Gap of a frustration-free condensate with 2 modes

N bosons with annihilators a, b have the Hamiltonian H/N, where H = B₁†B₁ + 2B₂†B₂ and
B₁ = a² − 4b²
B₂ = ab − 2b²
Bound the least nonzero level Δ as N → ∞.

All bounds are rounded outwards (lower ones down, upper ones up). The percentage width comes from the printed bounds.

H is a sum of positive terms hᵢⱼ, one for each pair of particles. On monomials in the creation operators it acts by differentiation, and is an integer matrix. Two particles: H = [[2,0,−8], [0,2,−8], [−8,−4,48]] on a²,ab,b². So a pair term has norm 50.

Upper bounds. A condensate φ on which every B vanishes has zero energy. Move one boson to an eigenvector of the weighted sum of ∇B∇Bᵀ/|φ|². That state is an eigenstate of H/N up to an error of order 1/√N, so each nonzero eigenvalue x is at least Δ. For example, by amplitudes a:b,
2:1 has [[18,−36], [−36,72]]/5, x(x − 18) = 0, so Δ ≤ 18.

Lower bounds. H² sums products of pair terms that coincide (≥ 0), share one particle (T) or are disjoint (R ≥ 0). If T + tR ≥ κH for n particles and some fixed t, averaging over the n-subsets of N particles gives T + tR(n − 3)/(N − 3) ≥ κH(N − 2)/(n − 2). For large N the left side is at most H², so Δ ≥ κ/(n − 2). For n = 3, κ is the least generalized eigenvalue away from the zero mode. On the class of connected states on which H acts:
a³,a²b,ab²,b³: H = [[6,0,−8,0], [0,6,−8,−24], [−24,−8,52,−24], [0,−8,−8,144]], T = [[24,0,−64,192], [0,152,64,−2208], [−192,64,680,−3312], [192,−736,−1104,13920]], 7κ³ − 758κ² + 7648κ − 10720 = 0, κ = 1.676
So Δ ≥ 1.67.
For n = 4, t = 1, κ is the least generalized eigenvalue away from the zero mode. On the class of connected states on which H acts:
a⁴,a³b,a²b²,ab³,b⁴: H = [[12,0,−8,0,0], [0,12,−8,−24,0], [−48,−12,58,−24,−48], [0,−24,−16,150,−48], [0,0,−8,−12,288]], T + R = [[120,0,−160,192,384], [0,504,96,−2496,1536], [−960,144,2000,−3024,−13056], [768,−2496,−2016,16728,−17856], [384,384,−2176,−4464,69504]], κ = 5.011
So Δ ≥ 2.50.

Lower bounds on Δ as n grows. Knabe's version uses only the n-particle gap ε and the pair term's norm, and the other columns are κ/(n − 2):
n | largest matrix | gap ε of H ≥ | Knabe (ε − 50)/(n − 2) | t = 0 | t = 1 | t = 100 | seconds
3 | 4 | 5.124 | none | 1.67 | 1.67 | 1.67 | 0.01
4 | 5 | 9.498 | none | 1.79 | 2.50 | 16.1 | 0.01
5 | 6 | 15.2 | none | 1.90 | 3.32 | 17.34 | 0.01
7 | 8 | 30.84 | none | 2.07 | 4.95 | 17.79 | 0.01
10 | 11 | 65.23 | 1.90 | 2.25 | 7.33 | 17.903 | 0.01
15 | 16 | 152.1 | 7.85 | 2.45 | 11.1 | 17.948 | 0.01
25 | 26 | 397.8 | 15.1 | 2.65 | 15.3 | 17.973 | 0.02

So 17.973 ≤ Δ ≤ 18, a width of 0.15% of the upper bound. A worst state (uncertified) at n = 25, t = 100 has mean composition 78:22%, against 80:20% for the best condensate above.